Weighted cluster bounds for the two-orbital Kanamori model on the cross-linked ladder at n = 2

Spin-½ electrons move on an infinite one-dimensional lattice with sites A and B in each cell. Each site i also has a second orbital, labelled i′. Each cell's bonds, with the far end's cell offset in brackets, are of three types:
  α (legs): A–A(1), B–B(1), with t = 1, t′ = 0.2
  β (rungs): A–B, with t = 1, t′ = 0.2
  γ (diagonals): A–B(1), B–A(1), with t = −0.5, t′ = −0.1
Each site has five bonds.

  H = Σ_bonds [−t T_ij − t′ T_i′j′] + Σ_sites [U d_i + U₂ d_i′ + U′ n_i n_i′ − J_H(2 S_i·S_i′ + (1/2) n_i n_i′ − P_ii′)],

with T_ij = Σ_σ (c†_iσ c_jσ + h.c.), n_i = n_i↑ + n_i↓, d_i = n_i↑ n_i↓, S_i the spin at i and P_ij = c†_i↑ c†_i↓ c_j↓ c_j↑ + h.c. Here U = 6, U₂ = 6, U′ = 4.8 and J_H = 0.6. There are n = 2 electrons per site, or 4 per cell, and e is the ground-state energy per site. How well do clusters of 2 to 4 sites bound e from below?

Bounds are rounded outwards (lower ones down, upper ones up), and levels are rounded down unless marked “about”. Unless stated otherwise, gaps and percentages come from the printed numbers.

Single bonds. Sharing each site's terms equally among its bonds writes H − μ Σ (n_i + n_i′), with μ = 6, as a sum of two-site operators h.
  α, 2 per cell: h = −T_12 − 0.2 T_1′2′ + 1.2(d_1 + d_1′ + d_2 + d_2′) + 0.9(n_1 n_1′ + n_2 n_2′) − 0.24(S_1·S_1′ + S_2·S_2′) + 0.12(P_11′ + P_22′) − 1.2(n_1 + n_1′ + n_2 + n_2′). With N = 0 to 8 electrons the lowest levels are 0, −2.2, −3.8901, −4.4874, −4.6562, −3.8874, −2.6901, −0.4 and 2.4.
  β, 1 per cell: the same h as α.
  γ, 2 per cell: h = 0.5 T_12 + 0.1 T_1′2′ + 1.2(d_1 + d_1′ + d_2 + d_2′) + 0.9(n_1 n_1′ + n_2 n_2′) − 0.24(S_1·S_1′ + S_2·S_2′) + 0.12(P_11′ + P_22′) − 1.2(n_1 + n_1′ + n_2 + n_2′). The levels are 0, −1.7, −2.9683, −3.4848, −3.6465, −2.8848, −1.7683, 0.1 and 2.4.
A cell has ⟨Σ (n_i + n_i′)⟩ = 4, so e ≥ [2 × (−4.6562) − 4.6562 + 2 × (−3.6465) + 6 × 4]/2 = 1.3692.

Upper bounds come from trial states. Uncorrelated sites, filled at random so as to minimize just the on-site terms, have energy 4.2. A Hartree–Fock state in a doubled cell (local spins up to 0.50 per orbital, hardly any net spin) gives e ≤ 3.7604. Matrix-product states of bond dimension 16, 40 and 100 give e ≤ 3.7502, 3.7220 and 3.7135. A gap is the distance from a lower bound to 3.7135, relative to the energy 4.2 − 3.7135 = 0.4865 gained over the uncorrelated sites.

Anderson's clusters. Averaging a ground state over the lattice's symmetries keeps its energy and gives equivalent terms equal means. All sites are equivalent. So if a cluster operator h has the same total coefficient, for each type of term, as one cell of H − μ Σ (n_i + n_i′), then 2e − 4μ = ⟨h⟩, which is at least the lowest level λ of h over all sectors of particle number and Sᶻ. Each bound has its own best μ, and a cluster's means refer to a mixture of the lowest states of h with the right density. The table gives the lower bound on e when each total is shared equally, and when the shares are optimized. Sites are named by position, so B1 is site B of cell 1.
row | sites | shape | bonds | largest sector | equal weights | optimized | gap | seconds
(a) | A0 B0 A1 | triangle | 1α 1β 1γ | 400 | 2.8108 | 3.0678 | 133% | 1
(b) | A0 B0 A1 B1 | complete graph | 2α 2β 2γ | 4900 | 3.2506 | 3.2506 | 95% | 2

Number the sites as listed, from 1. Row (a) has bonds α 13, β 12, γ 23. In its certificate, at μ = 6.11, h is the sum over rows of the coefficient times the average of the operators.
operators | equal share | mean at equal shares (uncertified) | optimized coefficient, rounded
d_i, total 12:
  d_1 | 1/3 | 0.17 | 5.99
  d_2 | 1/3 | 0.003 | 0.02
  d_3 | 1/3 | 0.17 | 5.99
d_i′, total 12:
  d_1′ | 1/3 | 0.04 | 5.85
  d_2′ | 1/3 | 0.001 | 0.3
  d_3′ | 1/3 | 0.04 | 5.85
n_i n_i′, total 9:
  n_1 n_1′ | 1/3 | 1.00 | 4.52
  n_2 n_2′ | 1/3 | 0.93 | −0.04
  n_3 n_3′ | 1/3 | 1.00 | 4.52
S_i·S_i′, total −2.4:
  S_1·S_1′ | 1/3 | 0.09 | −1.2
  S_2·S_2′ | 1/3 | 0.23 | 0
  S_3·S_3′ | 1/3 | 0.09 | −1.2
P_ii′, total 1.2:
  P_11′ | 1/3 | −0.01 | 0.56
  P_22′ | 1/3 | −0.00003 | 0.08
  P_33′ | 1/3 | −0.01 | 0.56
n_i, total −12.22:
  n_1 | 1/3 | 1.03 | −6.29
  n_2 | 1/3 | 0.94 | 0.36
  n_3 | 1/3 | 1.03 | −6.29
n_i′, total −12.22:
  n_1′ | 1/3 | 1.00 | −6.11
  n_2′ | 1/3 | 1.00 | 0
  n_3′ | 1/3 | 1.00 | −6.11
The terms that leave no choice add −2 T_13 − 0.4 T_1′3′ − T_12 − 0.2 T_1′2′ + T_23 + 0.2 T_2′3′.
With 0, 1, 2, … electrons the lowest levels are about 0.00, −8.29, −14.63, −17.20, −18.304, −18.302, −18.305, −18.303, −18.07, −14.21, −8.79, 0.19, 11.12. The proved minimum gives e ≥ [−18.3048 + 6.11 × 4]/2 = 3.0676. A separate certificate, not shown, has less rounded coefficients, and its own minimum over all particle numbers gives 3.0678. Equal weights let ⟨d_3⟩ exceed ⟨d_2⟩ by 0.16, and the optimum brings both to about 0.15.

Reweighting (a) gains 0.2570, or 28% of its gap at equal weights. By the unrounded bounds of separate runs, reweighting only d_i with d_i′ gives 24% of that gain, only n_i with n_i′ gives 22%, only S_i·S_i′ gives 19%, only n_i n_i′ gives 7% and only P_ii′ gives 1%. Reweighting all but d_i with d_i′ gives 40%, all but n_i with n_i′ gives 66%, all but S_i·S_i′ gives 92%, all but n_i n_i′ gives 75% and all but P_ii′ gives 99%.

The gap 0.6457 of (a) splits among the terms of H by the difference of their uncertified means:
term | coefficient per site | mean in the bound | in the best trial state | part of the gap
T_ij on α bonds | −1 | 1.4014 | 0.5805 | 0.821
T_i′j′ on α bonds | −0.2 | 0.5823 | 0.1414 | 0.088
T_ij on γ bonds | 0.5 | −0.5168 | −0.0093 | 0.254
T_i′j′ on γ bonds | 0.1 | −0.2269 | −0.0007 | 0.023
d_i | 6 | 0.1492 | 0.0567 | −0.555
d_i′ | 6 | 0.0157 | 0.0040 | −0.070
n_i n_i′ | 4.5 | 0.9609 | 0.9985 | 0.169
S_i·S_i′ | −1.2 | 0.1305 | 0.2111 | −0.097
Three smaller terms, not listed, make up 0.013.

Result: 3.2506 ≤ e ≤ 3.7135, a gap of 95%. The lower bound comes from row (b), by a separate certificate that is not shown. The best mean-field energy found, 3.7604, is too high by 0.0469 to 0.5098.